Bosons with frustrated hopping on the Union Jack lattice at filling 1/3

Each site of the infinite Union Jack lattice (a square lattice of A sites, with a B site in every square joined to its corners) holds any number of bosons, n = b†b. An A site (1/2 of all) has 4 square bonds and 4 diagonal bonds, and a B site has 4 diagonal bonds.
H = Σ_square K_ij + Σ_diagonal K_ij + Σ u_i, with K_ij = b_i†b_j + h.c. and u = 20n(n − 1).
Bound e, the lowest energy per site at mean density ⟨n⟩ = 1/3.

Bounds and percentage ranges are rounded outwards (lower ends down, upper ends up). Gaps and other percentages come from the printed numbers.

Anderson's bound writes H as a sum of overlapping cluster Hamiltonians h, each at least its lowest level. A chemical potential handles the density: replacing u by v = u + 5.66n shifts e by 283/150. Each h conserves N = Σ n, so small N can be diagonalized (levels at or near the minimum are rounded down, to certified floors). For the tail of large N, h is bounded by a sum of one-site floors, since ±K_ij ≤ n_i + n_j.
A square bond has h = K₁₂ + (1/8)(v₁ + v₂). On |0, 2⟩, |1, 1⟩, |2, 0⟩ it is [6.415, √2, 0; √2, 1.415, √2; 0, √2, 6.415]. For N = 0…2 the lowest levels are 0, −0.2926, 0.713. For whole n the floor is 2.5n² − 2.7925n ≥ 5n − 5.585 on each end, so h ≥ 5N − 11.17, which is at least 3.83 from N = 3 on.
A diagonal bond, from A to B, has h = K₁₂ + (1/8)v₁ + ¼v₂. On |0, 2⟩, |1, 1⟩, |2, 0⟩ it is [12.83, √2, 0; √2, 2.1225, √2; 0, √2, 6.415]. For N = 0…2 the lowest levels are 0, 0.0005, 1.536. For whole n the floor is 2.5n² − 2.7925n ≥ 0.6n − 0.8925 on A and 5n² − 4.585n ≥ 0.6n − 0.185 on B, so h ≥ 0.6N − 1.0775, which is at least 0.1225 from N = 2 on.
So e ≥ −283/150 − 0.2926 + 2 × 0 ≥ −2.180.

Trial states bound e from above. The best Gutzwiller product of one-site states that was found has probabilities P(0), P(1), … ≈ 0.594, 0.404, 0.002, <0.001, … with |⟨b⟩| = 0.53 on A, and 0.741, 0.259, <0.001, … with |⟨b⟩| = 0.45 on B; its phases are optimized over a 4-site cell. From its unrounded amplitudes, on-site energy 0.043 and hopping −0.761 give e ≤ −0.718. Products of clusters of 2 sites, holding 1/4 of the diagonal bonds, give −0.723. Those of 3 sites, holding 1/6 of the square bonds and 1/3 of the diagonal bonds, give −0.728. Those of 4 sites, holding 1/4 of the square bonds and 1/2 of the diagonal bonds, give −0.733.

In the table, a cluster's bonds first have equal weights within a class, each with its share of its ends. Then each u, n and bond gets its own weight. The chemical potential is optimized for every entry. Sectors up to the listed N are certified one by one. Gaps from the reweighted bounds to −0.733 are relative to T = 0.774, the size of the hopping energy in the cluster product.
clusters | sites | N ≤ | states in the largest sector | e ≥ (equal) | e ≥ (reweighted) | gap | seconds
bonds | 2, 2 | 24 | 25 | −2.179 | −2.158 | 184% | 0.4
pairs of adjacent bonds of one class | 3, 3, 3 | 5 | 21 | −2.057 | −2.001 | 164% | 0.5
triangles | 3 | 5 | 21 | −1.033 | −1.033 | 39% | 0.07
two triangles on one bond | 4, 4 | 6 | 84 | −1.174 | −0.961 | 29% | 0.5

Once averaged over the lattice's symmetries, a state has the same ⟨n⟩, ⟨u⟩ and ⟨K⟩ throughout each class, and reweighting exploits that. The optimum of the equally weighted two triangles on one bond has these uncertified averages (leaving out a cluster whose bonds' best weights are nearly 0, where any missing share lies):
part | averages | its best share of the class's u or K
α: 2 A sites of degree 2 | ⟨n⟩ = 0.64, ⟨u⟩ = 0.23 | 0.66
β: 1 A site of degree 3 | ⟨n⟩ = 0.48, ⟨u⟩ = 0.08 | 0.33
γ: 1 B site of degree 3 | ⟨n⟩ = 0.21, ⟨u⟩ = 0.001 | 1.00
2 square bonds α–β | ⟨K⟩ = −0.84 | 1.00
2 diagonal bonds α–γ | ⟨K⟩ = −0.62 | 0.50
1 diagonal bond β–γ | ⟨K⟩ = 0.42 | 0.50
After reweighting, ⟨u⟩ = 0.07 on A sites, ⟨u⟩ = 0.01 on B sites, ⟨K⟩ = −0.73 on square bonds and ⟨K⟩ = −0.13 on diagonal bonds. Leaving the weights of n, of u or of the bonds unoptimized gives −0.997, −0.982 or −1.118. With all weights free, also making equivalent sites agree on every P(n) up to n = 4 adds nothing visible. Thus −0.961 ≤ e ≤ −0.733, and the Gutzwiller bound is too high by 1.9% to 32% of T.

With the hopping scaled by s, using reweighted two triangles on one bond:
s | e ≥ | Gutzwiller e ≤ | its largest |⟨b⟩|
1/4 | −0.233 | −0.171 | 0.50
1/2 | −0.471 | −0.348 | 0.51
3/4 | −0.714 | −0.530 | 0.52
5/4 | −1.214 | −0.911 | 0.54
3/2 | −1.472 | −1.109 | 0.55
2 | −2.000 | −1.521 | 0.57
As e is concave in s, the true hopping energy at s = 1 is at least (−2 + 0.733)/1 = −1.267 and at most (−0.733 + 0.233)/0.75 < −0.666.